52 electrons in a three-dimensional parabolic dot

N = 52 electrons have H = Σ½(pᵢ² + rᵢ²) + ΣV(rᵢⱼ) on ℝ³, in oscillator units, with V = 0.5/r for each of 1326 pair distances r. This is Hooke's atom with ω = 4 in atomic units. E is the ground-state energy.

Bounds are rounded outwards (lower ones down, upper ones up), and the constants in the tangent and Onsager bounds in the safe direction. Gaps come from the printed numbers.

Filling shells gives 2 × 1.5 + 6 × 2.5 + 12 × 3.5 + 20 × 4.5 + 12 × 5.5 = 216 for V = 0, of which 214.5 is internal. Keeping fractions x of the internal kinetic energy and y of the trap leaves 214.5√(xy).

Tangent: convexity in r² gives 1/r ≥ 3/(2 × 3.6) − r²/(2 × 3.6³). Over 1326 pairs that uses 52 × 0.5/3.6³ ≤ 0.55728 of the trap, so E ≥ 1.5 + 214.5√0.44272 + 994.5/3.6, at least 420.47.

Pairs: give them 0.05 of the kinetic energy and 0.58 of the trap, as 0.1p²/52 + 0.58r²/104 + 0.5/r each. Its levels are certified to be at least 0.2168 if even and 0.2171 if odd, and the Young diagram [2²⁶] allows the most even pairs, (1326 − 624)/2 = 351. So E ≥ 1.5 + 214.5√(0.95 × 0.42) + 351 × 0.2168 + 975 × 0.2171 ≥ 424.76. Giving them everything, as Hall and Post do, yields 391.23.

Onsager: centre a countercharge 52 on the centre of mass, ρ = 0, filling a ball of radius 3.45. Its potential is at least 78(1 − ρ²/35.7075)/3.45, and its self-energy is 1622.4/3.45. Spreading each electron in a ball of radius 3.45/∛52 costs at most 0.9∛52/3.45. As field energy is positive, ΣV + 0.63317 × ½Σρᵢ² ≥ 0.5 × (705.391 − 50.633) up to rounding, so E ≥ 1.5 + 214.5√0.36683 + 327.379, at least 458.79.

From above, average the C(30, 12) determinants of least quanta at internal frequency Ω. By relative quanta q, with 1/r in units of √(Ω/2π):
q | pairs | ⟨1/r⟩ | product
0 | 136169/1856 | 2 | 146.734
1 | 85599/232 | 4/3 | 491.948
2 | 65937/464 | 7/6 | 165.790
3 | 45015/116 | 1 | 388.060
4 | 92115/928 | 11/12 | 90.990
5 | 43659/232 | 5/6 | 156.821
6 | 14665/464 | 25/32 | 24.692
7 | 945/29 | 35/48 | 23.761
8 | 3465/1856 | 133/192 | 1.293
The sum is 1490.089, so the energy is 1.5 + 107.25(Ω + 1/Ω) + 297.230√Ω, and Ω = 0.6 gives E ≤ 474.84.

Relative to the shift 474.84 − 216, the gaps are 21% for the tangent, 19% for pairs and 6.2% for Onsager, so 458.79 ≤ E ≤ 474.84.

For other N:
N | free | tangent point | tangent bound | radius | Onsager | Ω | upper
26 | 87 | 3.05 | 144.35 | 2.95 | 152.93 | 0.68 | 159.71
51 | 210.5 | 3.55 | 407.92 | 3.45 | 444.76 | 0.6 | 460.40
53 | 221.5 | 3.6 | 433.18 | 3.5 | 473.02 | 0.6 | 489.43
104 | 536 | 4.25 | 1250.26 | 4.15 | 1400.28 | 0.51 | 1437.35